The vertical singlet–triplet gap of CH₂CHCHCHCHNH, by partitioning

C₅H₇N is the planar all-trans zigzag CH₂–CH–CH–CH–CH–NH, numbered 1 to 6 in that order. Its chain bonds lie in the yz plane at ±30° to +y, with the even atoms towards +z, and all its angles are 120°, with the zigzag continued by the H on N6. It has C1–C2 = 1.35, C2–C3 = 1.46, C3–C4 = 1.36, C4–C5 = 1.46, C5–N6 = 1.28, C–H = 1.09 and N–H = 1.01 Å. Ĥ is the Coulomb Hamiltonian of 6 π electrons (38 more are frozen) in 6 orbitals: π₁² π₂² π₃² of Hartree–Fock (RHF) in cc-pVDZ, and the 3 virtual π combinations closest to the STO-3G space. Its rounded integrals define a finite-basis problem, not the continuum one. Energies are in mEh, with totals counted from E(RHF) = −247.825 Eh. The Fock levels are π₁ −484 (27% on C5), π₂ −423 (29% on C2), π₃ −312 (27% each on C1 and C4), π₄ 165 (23% on C3), π₅ 303 and π₆ 401 (27% each on C3 and C4). Percentages are uncertified weights of orbitals on atoms and, below, of vectors in excitations i → a of the RHF determinant (only the largest are listed). The active orbitals are then relaxed to minimize the mean energy of the two states below (CASSCF), and keep their names.

Bound G = E(triplet) − E(singlet) between the lowest states of each spin in these orbitals (labels in Cs), from growing sets of perturbatively selected configurations. Bounds are rounded outwards. Widths are taken from the printed bounds; other table entries, intermediate steps and diagnostics use unrounded values.

As an exception, the bounds on G come from the printed bounds on the two energies. The Ritz bound U is rounded up.

Each set starts from the heaviest configuration in its spin's lowest state, as found by an untimed diagonalization. The kept configurations give a Ritz bound U, with residual r. Replacing Ĥ's block among the others by anything smaller gives a lower bound, as a small Schur complement. Two choices are a flat floor q, and a scaled diagonal U + κ(D − U), with D each configuration's mean energy. The best q and κ are found from that whole block, and proved by Cholesky factorizations. For small r, the scaled bound is usually about U − e₂/κ, where e₂ = Σr²/(D − U) is the second-order correction.

The singlet (175 ¹A′ states) starts from RHF's occupations. Its largest second-order terms are 9.73 (π₃² → π₄²), 8.13 (π₂ π₃ → π₄ π₅) and 7.66 (π₁ π₃ → π₄ π₆). With a residual norm of 234.55 and q = 139, the flat bound is 71.13 − √(67.87² + 234.55²) ≈ −173.1.
kept | ms | U | ‖r‖ | q | flat bound | e₂ | κ | scaled bound | state that limits κ
1 | 8 | 3.3 | 235 | 139 | −173.1 | 67.9 | 0.22 | −156.6 | 26% π₃² → π₄²
4 | 8 | −18.6 | 222 | 187 | −170.5 | 53.6 | 0.28 | −154.0 | 15% π₂ π₃ → π₄²
10 | 8 | −45.3 | 178 | 195 | −145.5 | 30.9 | 0.32 | −126.0 | 15% π₂ π₃ → π₄²
21 | 7 | −65.2 | 129 | 212 | −132.7 | 14.7 | 0.37 | −110.5 | 17% π₂ π₃ → π₄²
43 | 8 | −79.6 | 75.0 | 229 | −102.1 | 3.97 | 0.49 | −88.7 | 7.1% π₁ π₃² → π₄² π₅
79 | 11 | −83.2 | 43.3 | 422 | −87.9 | 1.22 | 0.56 | −85.8 | 6.6% π₁ π₂² → π₄² π₅
With 43 kept, the scaled bound is 4.0 under the uncertified −84.712, and the flat one 17. Plain U − e₂ is no bound: with 1 kept it gives −64.6, above that −84.712.

The triplet (189 ³A′ states) starts from π₃ → π₄. Left outside is a state that is 45% π₂ → π₄, too low for a useful κ. With a residual norm of 221.95 and q = 90, the flat bound is 114.11 − √(24.11² + 221.95²) ≈ −109.2.
kept | ms | U | ‖r‖ | q | flat bound | e₂ | κ | scaled bound | state that limits κ
1 | 5 | 138.3 | 222 | 90 | −109.2 | – | – | – | 45% π₂ → π₄
3 | 9 | 110.2 | 213 | 155 | −85.7 | 68.9 | 0.13 | −64.5 | 33% π₁ → π₄
10 | 9 | 77.6 | 191 | 169 | −85.0 | 40.4 | 0.27 | −34.3 | 54% π₂ → π₄
22 | 8 | 55.9 | 150 | 170 | −76.5 | 23.1 | 0.31 | −16.5 | 46% π₂ → π₄
46 | 10 | 40.4 | 111 | 259 | −27.8 | 12.3 | 0.39 | −0.6 | 22% π₁ π₃ → π₄²
85 | 12 | 30.2 | 75.5 | 539 | 17.1 | 4.48 | 0.61 | 21.8 | 17% π₂² → π₄ π₅
With 46 kept, the scaled bound is 25 under the uncertified 24.439, and the flat one 52. Plain U − e₂ is no bound: with 3 kept it gives 41.3, above that 24.439. Ignoring the signs outside the kept 46, as Gershgorin's discs do, would cut κ from 0.39 to −0.41.

Row by row, with the better lower bound, G lies in [−112.5, 294.9], [−45.9, 264.2], [11.0, 203.6], [48.7, 166.4], [79.0, 129.1] and [105.0, 116.0]. The last is [2.85, 3.16] eV, with a width of 10% of the uncertified |G| = 109.2 mEh. In this space the singlet is lower, as row 3 is the first to show.

Varying C3–C4, with new orbitals and about 45% kept:
C3–C4 | singlet | energy | triplet | energy | G
1.20 Å | ¹A′, 88% RHF's occupations | [−49.4, −47.8] | ³A′, 64% π₃ → π₄ | [84.7, 94.3] | [132.5, 143.7]
1.36 Å | ¹A′, 86% RHF's occupations | [−85.8, −83.2] | ³A′, 75% π₃ → π₄ | [21.8, 30.2] | [105.0, 116.0]
1.50 Å | ¹A′, 83% RHF's occupations | [−70.4, −67.1] | ³A′, 78% π₃ → π₄ | [9.3, 15.7] | [76.4, 86.1]
1.60 Å | ¹A′, 80% RHF's occupations | [−47.3, −43.5] | ³A′, 80% π₃ → π₄ | [13.4, 21.2] | [56.9, 68.5]

So G falls at each step from 1.20 Å to 1.60 Å.